Binary alloy on the honeycomb lattice, with V₁, V₃ and W

The infinite honeycomb lattice consists of the integer points (x, y) with x − y not divisible by 3, with metric R² = x² + xy + y². Each site has an occupation n = 0 or 1, and H = Σ V nᵢnⱼ + Σ W nᵢnⱼnₖ, counting each pair once, with couplings labelled by symmetry class. A solute atom has n = 1, and a host atom n = 0. W acts on every image of the straight row (−1,0), (1,0), (2,0) (3 per site).

class | R² | example | pairs per site
1 | 1 | (1,0) to (0,1) | 3/2
3 | 4 | (−1,0) to (1,0) | 3/2

Bound the least energy per site E₀ at each concentration θ from 0 to 1, for (V₁, V₃, W) = (3, −1, −1), (−3, 1, 1), (5, 1, −1), (−8, 1, 1) and (12, −1, −1).

With spatial averages θ = ⟨n⟩, P = ⟨nᵢnⱼ⟩ and T = ⟨nᵢnⱼnₖ⟩, the energy per site is E = (3/2)V₁P₁ + (3/2)V₃P₃ + 3WT. An inequality that holds in every state of a small cluster can be averaged over all the cluster's symmetry images. That makes it a linear constraint on these moments in any configuration, periodic or not. Below, a, b, c, … are the values on a cluster's sites, in order, and brackets give the classes of their pairs. Coexisting domains of two structures attain the chord between their points (θ, E). Kanamori's method proves a chord to be E₀ by writing E minus the chord as a sum of nonnegative terms.

For (3, −1, −1), E = (9/2)P₁ − (3/2)P₃ − 3T. A search of periodic cells suggests these structures, with moments (θ, P₁, P₃, T):
I: the pure host; (0, 0, 0, 0); E = 0
II: solute atoms only at (0,1), (2,1), with periods (2,2), (−2,4) (8-site 2×2 cell); (1/4, 0, 1/4, 0); E = −3/8
III: solute atoms only where x + y ≡ 0 mod 2 (4-site cell); (1/2, 1/6, 1/2, 1/6); E = −1/2
IV: host atoms only at (0,1), (2,1), with periods (2,2), (−2,4) (8-site 2×2 cell); (3/4, 1/2, 3/4, 1/2); E = −3/8
V: the pure solute; (1, 1, 1, 1); E = 0

On the pair a (−1,0), b (1,0) [in class 3], L₁ = ⟨b(1−a)⟩ = θ − P₃ ≥ 0.
On the straight row a (−1,0), b (1,0), c (2,0) [bc in class 1; abc in T], L₂ = ⟨bc(1−a)⟩ = P₁ − T ≥ 0.
Chord I–II is exact, as E + (3/2)θ = (3/2)L₁ + 3L₂ + (3/2)P₁ ≥ 0.
On a (1,0), b (2,0), c (−1,1), d (0,1), e (0,2), add these lines, whose means follow the arrows:
  2b − (a + c + d) → −θ
  3de + ab + ad + cd → 6P₁
  −3be → −3P₃
  ac + ce − 2bd → 0, in a further class 2, with R² = 3
Over 2⁵ states the least sum is −1, so L₃ = 1 − θ + 6P₁ − 3P₃ ≥ 0.
Chord II–III is exact, as E − (−(1/2)θ − 1/4) = (3/4)L₁ + 3L₂ + (1/4)L₃ ≥ 0.
On a (1,−1), b (−1,0), c (1,0), d (2,0), e (0,1), add:
  6b − 4(a + d + e) − 6c → −12θ
  5(ac + ce) + 4cd → 14P₁
  −4bc → −4P₃
  2(ad + ae + de) − 3(ab + be) → 0, in class 2
  −2bcd → −2T
Over 2⁵ states the least sum is −6, so L₄ = 3 − 6θ + 7P₁ − 2P₃ − T ≥ 0.
Chord III–IV is exact, as E − ((1/2)θ − 3/4) = L₁ + (11/4)L₂ + (1/4)L₄ ≥ 0.
On (1,0), (0,1) [in class 1], L₅ = ⟨(1−a)(1−b)⟩ = 1 − 2θ + P₁ ≥ 0.
Chord IV–V is exact, as E − ((3/2)θ − 3/2) = (3/2)L₁ + 3L₂ + (3/2)L₅ ≥ 0.

The formation energies E are −3/8 (II), −1/2 (III) and −3/8 (IV). A linear program at fixed θ also bounds E₀, starting from the range that the one-site moment leaves each term alone (Fréchet's inequalities). The table gives its bound at the θ of II, III and IV as larger clusters are admitted, and the worst gap there, relative to the 7/8 by which III beats a random arrangement with the same θ, which has E = 3/8.

θ | 1/4 | 1/2 | 3/4 | gap
each term alone (Fréchet) | −9/8 | −9/4 | −9/8 | 200%
plus L on ≤ 3 sites | −3/8 | −3/4 | −3/8 | 29%
plus L on ≤ 5 sites | −3/8 | −1/2 | −3/8 | 0

For (−3, 1, 1), E = −(9/2)P₁ + (3/2)P₃ + 3T. The candidates are:
I: θ = 0, E = 0
VI: solute atoms only where x − y ≡ 1, 2 mod 6 (4-site cell); (1/2, 1/3, 0, 0); E = −3/2
VII: host atoms only where x − y ≡ 1, 2 mod 9 (6-site cell); (2/3, 5/9, 1/3, 2/9); E = −4/3
V: θ = 1, E = 0

On a (0,2), b (0,1), c (1,0), d (2,0) [ab, bc, cd in class 1; da in 3], one of a = b, b = c, c = d, d ≠ a must fail. Their failure rates obey 3(2θ − 2P₁) + (1 − 2θ + 2P₃) ≥ 1, or L₆ = 2θ − 3P₁ + P₃ ≥ 0.
Chord I–VI is exact, as E + 3θ = (3/2)L₆ + 3T ≥ 0.
On the sites of L₁, L₇ = ⟨(1−a)(1−b)⟩ = 1 − 2θ + P₃ ≥ 0.
On a (−1,0), b (1,0), c (2,0), d (−1,1), e (0,2), f (−1,3), add:
  −(ad + bc + ef) → −3P₁
  abc + adf + cef → 3T
Over 2⁶ states the least sum is −1, so L₈ = 1 − 3P₁ + 3T ≥ 0.
Chord VI–VII is exact, as E − (θ − 2) = (1/2)L₆ + L₇ + L₈ ≥ 0.
On (−1,0), (1,0), (2,0) [bc in 1; ab in 3; abc in T], L₉ = ⟨b(1−a)(1−c)⟩ = θ − P₁ − P₃ + T ≥ 0.
Chord VII–V is exact, as E − (4θ − 4) = (1/2)L₆ + 4L₇ + 3L₉ ≥ 0.
The formation energies E are −3/2 (VI) and −4/3 (VII). At θ = 1/2 the linear program's bound, with Fréchet's inequalities always kept, drops from −3/2 to −7/4 without L₆. No other single L matters there.

For (5, 1, −1), E = (15/2)P₁ + (3/2)P₃ − 3T. The candidates are:
I: θ = 0, E = 0
VIII: solute atoms only where x − y ≡ 2 mod 3 (2-site cell); (1/2, 0, 0, 0); E = 0
V: θ = 1, E = 6

Chord I–VIII is exact, as E = 3L₂ + (9/2)P₁ + (3/2)P₃ ≥ 0.
Chord VIII–V is exact, as E − (12θ − 6) = 3L₂ + (9/2)L₅ + (3/2)L₇ ≥ 0.
At θ = 1/2 the linear program's bound drops from 0 to −27/28 without L₂. No other single L matters there.

For (−8, 1, 1), E = −12P₁ + (3/2)P₃ + 3T. The candidates are:
I: θ = 0, E = 0
VII: θ = 2/3, E = −11/2
V: θ = 1, E = −15/2

On a (0,−1), b (1,−1), c (3,−1), d (1,0), e (2,0), f (0,1), g (0,2), add:
  b + d + e + f → 4θ
  −(ab + bd + ce + de + df + fg) → −6P₁
  abc + afg + ceg → 3T
Over 2⁷ states the least sum is 0, so L₁₀ = 4θ − 6P₁ + 3T ≥ 0.
Chord I–VII is exact, as E + (33/4)θ = (9/4)L₆ + (3/4)L₉ + (3/4)L₁₀ ≥ 0.
Chord VII–V is exact, as E − (−6θ − 3/2) = 3L₆ + (3/2)L₇ + 3L₉ ≥ 0.
At θ = 2/3 the linear program's bound drops from −11/2 to −37/6 without L₆ and −17/3 without L₉. No other single L matters there.

For (12, −1, −1), E = 18P₁ − (3/2)P₃ − 3T. The candidates are:
I: θ = 0, E = 0
II: θ = 1/4, E = −3/8
IX: solute atoms only at (0,−1), (5,0), (0,1), (2,1), (1,3), (1,5), with periods (3,3), (−3,6) (18-site 3×3 cell); (1/3, 0, 2/9, 0); E = −1/3
X: solute atoms only at (2,−2), (0,−1), (−2,0), (2,0), (4,0), (0,1), (5,1), (−2,2), (1,2), (3,2), (−1,3), (0,4), with periods (4,4), (−4,8) (32-site 4×4 cell); (3/8, 0, 3/16, 0); E = −9/32
XI: solute atoms only at (1,−3), (2,−2), (0,−1), (−2,0), (2,0), (4,0), (8,0), (−6,1), (0,1), (5,1), (−2,2), (1,2), (3,2), (−1,3), (4,3), (−3,4), (0,4), (2,4), (1,6), (1,8), with periods (5,5), (−5,10) (50-site 5×5 cell); (2/5, 0, 4/25, 0); E = −6/25
XII: solute atoms only at (1,−3), (2,−2), (0,−1), (4,−1), (−5,0), (−2,0), (2,0), (5,0), (−4,1), (0,1), (6,1), (−2,2), (1,2), (3,2), (7,2), (−1,3), (4,3), (0,4), (2,4), (1,6), with periods (8,−4), (2,8) (48-site cell); (5/12, 0, 5/36, 0); E = −5/24
VIII: θ = 1/2, E = 0
IV: θ = 3/4, E = 51/8
V: θ = 1, E = 27/2

Chord I–II is exact, as E + (3/2)θ = (3/2)L₁ + 3L₂ + 15P₁ ≥ 0.
Chord II–IX is exact, as E − ((1/2)θ − 1/2) = 3L₂ + (1/2)L₃ + 12P₁ ≥ 0.
On a (1,0), b (2,0), c (4,0), d (0,1), e (2,1), f (3,1), g (0,2), k (1,2), l (1,3), add:
  2d − (c + e + f + g + k) − 2l → −5θ
  3ek + 2(ad + cf + kl) + be + dg + ef + gk → 13P₁
  −bc − 2ak − 3de → −6P₃
  el + fk + gl − ae − 2dk → 0, in class 2
  ac + cl − 2df → 0, in a further class 5, with R² = 9
  2def + abc − cfl → 2T
Over 2⁹ states the least sum is −3, so L₁₁ = 3 − 5θ + 13P₁ − 6P₃ + 2T ≥ 0.
Chord IX–X is exact, as E − ((5/4)θ − 3/4) = (7/2)L₂ + (1/4)L₁₁ + (45/4)P₁ ≥ 0.
On a (0,−2), b (2,−2), c (0,−1), d (1,−1), e (3,−1), f (−1,0), g (1,0), k (2,0), l (−1,1), m (0,1), o (2,1), p (−2,2), r (0,2), add:
  2(b + e + o + r) − (d + m) − 4(a + c + l + p) − 6(g + k) → −22θ
  5(dg + gm) + 4(ac + cd + ek + gk + ko + lm + lp) + 3(cf + fl) + 2(bd + mr) → 48P₁
  −2(bk + kr) − 3(cm + de + dl + mo) − 4fg → −20P₃
  3(ad + mp) + af + cg + dk + fp + gl + km − 2(be + dm + or) − 3(df + fm) → 0, in class 2
  ag + al + ck + cp + gp + kl − (do + em) − 2(bf + fr) → 0, in a further class 4, with R² = 7
  2fk − (ce + lo) → 0, in class 5
  2ap − (co + el) → 0, in a further class 6, with R² = 12
  2(ef + fo) − 2(ae + op) → 0, in a further class 7, with R² = 13
  4fgk + 3(cde + lmo) → 10T
Over 2¹³ states the least sum is −12, so L₁₂ = 6 − 11θ + 24P₁ − 10P₃ + 5T ≥ 0.
Chord X–XI is exact, as E − ((33/20)θ − 9/10) = (15/4)L₂ + (3/20)L₁₂ + (213/20)P₁ ≥ 0.
On a cluster of 16 sites, optimized weights (not listed), checked on all 2¹⁶ states, give L₁₃ = 10 − 19θ + 42P₁ − 15P₃ + 3T ≥ 0.
Chord XI–XII is exact, as E − ((19/10)θ − 1) = (33/10)L₂ + (1/10)L₁₃ + (21/2)P₁ ≥ 0.
On a (0,2), b (2,0), c (1,0), d (0,1) [bc, cd, da in 1; ab in 3], one of a = b, b ≠ c, c ≠ d, d ≠ a must fail. Their failure rates obey (2θ − 2P₃) + 3(1 − 2θ + 2P₁) ≥ 1, or L₁₄ = 1 − 2θ + 3P₁ − P₃ ≥ 0.
Chord XII–VIII is not proved: E − ((5/2)θ − 14/11) = (69/22)L₂ + (1/22)L₁₃ + (9/11)L₁₄ + (21/2)P₁ ≥ 0 falls 1/44 short, at moments (5/11, 0, 1/11, 0) for which no structure was found.
Chord VIII–IV is exact, as E − ((51/2)θ − 51/4) = (9/4)L₂ + (3/4)L₄ + (21/2)L₅ ≥ 0.
Chord IV–V is exact, as E − ((57/2)θ − 15) = (3/2)L₁ + 3L₂ + 15L₅ ≥ 0.
The formation energies E − (27/2)θ are −15/4 (II), −29/6 (IX), −171/32 (X), −141/25 (XI), −35/6 (XII), −27/4 (VIII) and −15/4 (IV). At θ = 1/2 the linear program's bound drops from 0 to −3/14 without L₂. No other single L matters there.

The searches whose results were kept took 4 s.